How a Zeeman field on H polarizes the rest of GaH₂⁻

GaH₂⁻ lies in the yz plane, with z pointing from Ga along the bisector of its two equal bonds. It has Ga–H = 1.73 Å and ∠HGaH = 92°. Ĥ is the Coulomb Hamiltonian of 6 electrons (28 more are frozen) in 6 orbitals: 8a₁² 4b₂² 9a₁² of Hartree–Fock (RHF) in aug-cc-pVDZ, and the 3 virtual combinations closest to the STO-3G space. Its rounded integrals define a finite-basis problem, not the continuum one. Energies are in Eh, with totals counted from E(RHF) = −1924.331 Eh. The Fock levels are 8a₁ −0.331 (59% on Ga), 4b₂ −0.168 (68% on H), 9a₁ −0.052 (82% on Ga), 4b₁ 0.346 (100% on Ga), 5b₂ 0.562 (69% on Ga) and 10a₁ 0.660 (59% on Ga). Percentages are uncertified weights of orbitals on sets of like atoms and, below, of vectors in excitations i → a of the RHF determinant (only the largest are listed).

ψ is the lowest of 56 ¹A₁ states (in C₂v), with energy E₀. Let O_b be the valence spin S_z on atom b, in Löwdin-orthogonalized projections of the valence STO-3G functions. Adding −εO_a to Ĥ, where a is one of the H atoms, changes ⟨O_b⟩ by εR_b to first order. Bound R_b, first when b is one of the H atoms, 2 bonds away. Bounds are rounded outwards. Widths are taken from the printed bounds; other table entries, intermediate steps and diagnostics use unrounded values.

As an exception, the self-response's ratio to the uncoupled one comes from the printed numbers. Its range is rounded outwards.

R_b = 2⟨f|K⁻¹|g⟩, where K = Ĥ − E₀, and f and g are O_aψ and O_bψ, both triplets. An untimed diagonalization, then verified, supplies ψ and the gap in K ⪰ Δ for each symmetry in which f has a part:
symmetry | states | lowest state | Δ | f consists of | ‖f‖ | ‖g‖ | ⟨f, g⟩
³A₁ | 42 | 64% 4b₂ → 5b₂ | 0.360 | 47% 4b₂ → 5b₂ and 34% 8a₁ → 10a₁ | 0.2637 | 0.2637 | 0.0695
³B₂ | 48 | 88% 9a₁ → 5b₂ | 0.320 | 58% 4b₂ → 10a₁ and 26% 8a₁ → 5b₂ | 0.2622 | 0.2622 | −0.0687

For any x and y, with residuals r = f − Kx and s = g − Ky, J = ⟨f, y⟩ + ⟨x, s⟩ is off by ⟨r|K⁻¹|s⟩. As ‖2K⁻¹ − 1/Δ‖ ≤ 1/Δ, R_b lies in 2J + (⟨r, s⟩ ± ‖r‖‖s‖)/Δ, summed over symmetries (Barnsley–Robinson). With x = y = 0 this is (0.06954 ± 0.2637×0.2637)/0.360 + (−0.06873 ± 0.2622×0.2622)/0.320 ≈ [−0.43, 0.39]. Taking x = f/ω, with f's mean excitation energy ω = 0.396 and 0.406, and y likewise, gives 0.0125 + (0.003855 ± 0.06209×0.06209)/0.360 + (−0.001890 ± 0.04347×0.04347)/0.320 ≈ [0.000, 0.034]. Later rows make J stationary in larger spaces: the span of O_cψ over all atoms c, or excitations of the determinant. Widths are relative to the uncertified R_b = 0.0161.
x and y | dimension | ms | 2J | centre shift | ± | R_b | relative width | R_a
x = y = 0 | 0 | 0.6 | 0 | −0.022 | 0.408 | [−0.43, 0.39] | 5090% | [0.00, 0.82]
x ∝ f, y ∝ g | 2 | 0.6 | 0.0125 | 0.0048 | 0.0166 | [0.000, 0.034] | 211% | [0.689, 0.723]
span of all O_cψ | 2 | 1 | 0.0125 | 0.0048 | 0.0166 | [0.000, 0.034] | 211% | [0.689, 0.723]
singles | 6 | 0.8 | 0.013 | 0.0002 | 0.098 | [−0.09, 0.12] | 1300% | [0.65, 0.85]
up to doubles | 27 | 0.7 | 0.012 | 0.001 | 0.091 | [−0.08, 0.11] | 1180% | [0.65, 0.85]
up to triples | 63 | 0.8 | 0.01604 | 0.0001 | 0.0021 | [0.0140, 0.0183] | 27% | [0.7109, 0.7152]
up to quadruples | 84 | 1 | 0.01604 | 0.00012 | 0.00158 | [0.0145, 0.0178] | 20% | [0.7111, 0.7143]

The 2 vectors made from the correlated ψ give an interval 5.6 times narrower than the 27 excitations of the determinant.

For all atoms, beside the uncertified sum over uncoupled RHF orbitals:
b | bonds from H | ⟨f, g⟩ | uncoupled | x ∝ f, y ∝ g | span of all O_cψ | up to quadruples | first of all the trial spaces to fix the sign
H | 0 | 0.1383 | 0.286 | [0.689, 0.723] | [0.689, 0.723] | [0.7111, 0.7143] | x ∝ f, y ∝ g
Ga | 1 | −0.1391 | −0.284 | [−0.745, −0.701] | [−0.745, −0.701] | [−0.7306, −0.7271] | x ∝ f, y ∝ g
H | 2 | 0.0008 | −0.002 | [0.000, 0.034] | [0.000, 0.034] | [0.0145, 0.0178] | up to triples

The signs provably alternate with the number of bonds. The uncoupled estimate has the wrong sign at the H 2 bonds away. By the best bounds on R_a, the self-response is 2.48 to 2.50 times the uncoupled one.